The mixture A₃B₃C in a one-dimensional trap, with contact forces

Three bosons A of mass 4, three bosons B of mass 3 and one particle C of mass 2 move in ℝ, each with p²/2m + ½mx² (ħ = ω = 1). A pair at distance r has V = 0 for AA, V = 0.1δ(r) for AB, V = −0.3δ(r) for AC, V = −0.1δ(r) for BB and V = −0.2δ(r) for BC. E is the ground-state energy.

Bounds, including those on the pairs' levels, are rounded outwards (lower ones down, upper ones up). The gap and percentages come from the printed numbers.

The total mass is 12 + 9 + 2 = 23. Post's identity makes H − 1/2 a sum of pair terms ½wp² + ½kr² + V, with k = mm′/23 and w = (m + m′)²/(23mm′). For gδ(r) the lowest level is η√(wk), where 2Γ(¾ − η/2)/Γ(¼ − η/2) = −γ and γ = g/(w³k)^¼.
pair | number | k | w | √(wk) | γ | η | level ≥
AA | 3 | 16/23 | 4/23 | 0.3478 | 0 | 0.5000 | 0.1739
AB | 9 | 12/23 | 49/276 | 0.30435 | 0.4302 | 0.70611 | 0.2149
AC | 3 | 8/23 | 9/46 | 0.2609 | −1.3279 | −0.7715 | −0.2013
BB | 3 | 9/23 | 4/23 | 0.2609 | −0.46949 | 0.1806 | 0.0471
BC | 3 | 6/23 | 25/138 | 0.2174 | −1.0078 | −0.3516 | −0.0765
So E ≥ 0.5 + 3 × 0.1739 + 9 × 0.2149 − 3 × 0.2013 + 3 × 0.0471 − 3 × 0.0765 = 2.2637.

The internal kinetic energy of A₃ and B₃ can be reshared, since any normalized mix of pᵢ − P/N, pⱼ − P′/N′ and two species' relative momentum is conjugate to r, with P and P′ their total momenta. A share s from N bosons of total mass M gives like pairs w = 4s/M, and n unlike pairs √w = Σ√(s(N − 1)²/Mn) + √((M + M′)²/23MM′n). A gives 0.36 (was 12/23) to AA, 0.22 (was 9/23) to AB and 0.42 (was 2/23) to AC; B gives 0.27 (was 12/23) to AB, 0.48 (was 9/23) to BB and 0.25 (was 2/23) to BC (40 ms to optimize).
pair | w, rounded down | √(wk) | γ | η | level ≥
AA | 0.36 × 1/3 ≥ 0.12000 | 0.2889 | 0 | 0.5000 | 0.1444
AB | [√(0.22 × 1/27) + √(0.27 × 4/81) + √(49/2484)]² ≥ 0.11984 | 0.2501 | 0.57768 | 0.7623 | 0.1906
AC | [√(0.42 × 1/9) + √(49/414)]² ≥ 0.31366 | 0.3303 | −0.9320 | −0.2642 | −0.0873
BB | 0.48 × 4/9 ≥ 0.21333 | 0.2889 | −0.4028 | 0.2332 | 0.0673
BC | [√(0.25 × 4/27) + √(121/1242)]² ≥ 0.25459 | 0.2577 | −0.7808 | −0.1025 | −0.0265
Now E ≥ 0.5 + 3 × 0.1444 + 9 × 0.1906 − 3 × 0.0873 + 3 × 0.0673 − 3 × 0.0265 = 2.5091.

From above take exp(−½Σar²), with a = 0.73 for AA, 0.41 for AB, 0.7 for AC, 0.52 for BB and 0.43 for BC. A pair has ⟨r²⟩ = (1/2)R and ⟨δ⟩ = 1/√(πR), where R is its resistance in a network of conductances a. Modes within A have stiffness 3 × 0.73 + 3 × 0.41 + 1 × 0.7 = 4.12 and within B have stiffness 3 × 0.41 + 3 × 0.52 + 1 × 0.43 = 3.22. Energies are rounded up.
pair | R | (1/4)a(1/m + 1/m′) | (1/4)kR | ⟨V⟩ | all such pairs
AA | 2/4.12 ≈ 0.4854 | 0.0913 | 0.0845 | 0 | 0.5274
AB | (2/3)/4.12 + (2/3)/3.22 + 1/4.489 ≈ 0.5916 | 0.0598 | 0.0772 | 0.0734 | 1.8936
AC | (2/3)/4.12 + 1/3.0558 ≈ 0.4891 | 0.1313 | 0.0426 | −0.2420 | −0.2043
BB | 2/3.22 ≈ 0.6211 | 0.0867 | 0.0608 | −0.0715 | 0.2280
BC | (2/3)/3.22 + 1/2.6283 ≈ 0.5875 | 0.0896 | 0.0384 | −0.1472 | −0.0576
With the centre of mass, E ≤ 2.8871.

So 2.5091 ≤ E ≤ 2.8871. The gap 0.3780 is 19% of the trial state's Σ|⟨V⟩| = 2.04, and resharing closed 39% of Post's. Gaussians of the unrounded widths overshoot the reshared levels by totals of 0.0057 for AA, 0.0958 for AB, 0.1447 for AC, 0.0236 for BB and 0.0781 for BC, leaving 0.0301 for the trial state's extra kinetic energy and rounding. Attraction wins, as E is below the free 3.5.

Changing only AB gives:
V for AB | A's share to AB | Post | reshared | upper
−0.1δ(r) | 0.41 | 0.909 | 1.081 | 1.455
0.05δ(r) | 0.22 | 2.004 | 2.246 | 2.549
0.2δ(r) | 0.26 | 2.668 | 2.893 | 3.522